Three bosons in a quartic double well, in one dimension

Three bosons (ħ = m = 1) move in the continuum on the whole line, in the potential v(x) = 0.25x⁴ − 0.5x² + 0.1x. They have the Gaussian repulsion w(r) = 4 exp(−r²). E is the lowest level, and E′ the second level.

Bounds, including those on v, orbital energies and Onsager's cost, are rounded outwards (lower ones down, upper ones up); a tiny safety margin can shift even round values. Tabulated gaps and the percentage recovered come from the printed numbers.

Cutting the line at ±4 with Neumann conditions can only lower E, and v ≥ 55.599 outside. With one, two or three particles out there, their repulsion dropped and the rest bounded as below, the energy is at least 1.377 + 55.599 = 56.976, 0.138 + 2 × 55.599 = 111.336 or 3 × 55.599 = 166.797. So a lower bound for |x| < 4 holds on the whole line, up to 56.976.

Inside the cuts, orbitals 1 to 4 have energies of at least 0.138, 0.875, 2.127, 3.590. Dropping w gives E ≥ 3 × 0.138 = 0.414.

Onsager: w is positive definite, so the three particles with countercharges 1, 0.8 and 0.9 at −1.25, 0 and 1.25 have energy ≥ 0, self-terms included. In place of their repulsion, v gains w(|x + 1.25|) + 0.8w(|x|) + 0.9w(|x − 1.25|), at a cost of ½(3 + 1² + 0.8² + 0.9²)w(0) + 1.52w(1.25) + 0.9w(2.5) ≤ 12.182. The new levels inside the cuts give E ≥ 3 × 4.672 − 12.182 = 1.834, recovering 37% of w's effect (about 3.85).

A preliminary trial state gives E ≤ 4.26. Bazley's inequality w ≥ P[P(w + c)⁻¹P]⁻¹P − c holds for any projection P and shift c > 0. If P keeps the orbital products with energy under the cutoff 4.26 + 3c, all others stay at or above 4.26, and a finite matrix gives the bound. Projected singly, the pairs in the orbitals (1,1,1), even or odd under exchange, would trade means for harmonic means:
pair | number | ⟨w⟩ | 1/⟨1/(w + 0.5)⟩ − 0.5
(1,1) even | 3 | 2.068 | 1.055
First order is about 0.414 + 3 × 2.068 ≈ 6.618. The cutoff 5.76 keeps 13 states and gives 4.168. The best trial state's main configurations in the first eight orbitals have these uncertified weights.
orbitals | energy | in that matrix's lowest state | in the best trial state
(1,1,1) | 3 × 0.138 = 0.414 | 0.4505 | 0.4410
(1,1,3) | 2 × 0.138 + 2.127 = 2.403 | 0.2685 | 0.2465
(1,2,2) | 0.138 + 2 × 0.875 = 1.888 | 0.2327 | 0.2178
(1,1,2) | 2 × 0.138 + 0.875 = 1.151 | 0.0236 | 0.0240
(1,2,4) | 0.138 + 0.875 + 3.590 = 4.603 | 0.0125 | 0.0184
(3,3,3) | 3 × 2.127 = 6.381 | left out | 0.0122
(2,3,4) | 0.875 + 2.127 + 3.590 = 6.592 | left out | 0.0105
all others | – | 0.0122 | 0.0296

Rayleigh–Ritz with walls at ±4 gives upper bounds, and gaps are relative to w's effect, 3.85.
c | cutoff | Neumann states | lower | upper | gap | time
0.5 | 5.76 | 13 | 4.16 | 4.43 | 7.0% | 30 ms
2 | 10.26 | 34 | 4.2557 | 4.2599 | 0.11% | 30 ms
5 | 19.26 | 106 | 4.25875 | 4.25920 | 0.012% | 40 ms
10 | 34.26 | 324 | 4.2590305 | 4.2590367 | 0.00016% | 80 ms
At the fixed cutoff 19.26, c = 0.25 gives 4.25650, c = 2.5 gives 4.25844, c = 5 gives 4.25875 and c = 5.5 gives only the omitted states' 19.26 − 3 × 5.5 = 2.76. Altogether 4.2590305 ≤ E ≤ 4.2590367. Even without w, the enclosures of the orbital energies would leave a gap of 3.2×10⁻⁶.

The same method encloses the other states.
state | bound without w (inside the cuts) | main orbitals and weight | lower | upper | minus E
second level | 1.151 | (2,2,2), 53% | 5.4940848 | 5.4940924 | [1.2350481, 1.2350619]
third level | 1.888 | (1,1,4), 27% | 6.6306276 | 6.6306367 | [2.3715909, 2.3716062]

Other repulsions give:
w | E | E′ − E
0.4 exp(−r²) | [0.99678, 0.99680] | [0.82410, 0.82414]
exp(−r²) | [1.73967, 1.73968] | [0.95153, 0.95155]
2 exp(−r²) | [2.73426, 2.73428] | [1.08010, 1.08013]
6 exp(−r²) | [5.42968, 5.42969] | [1.42576, 1.42579]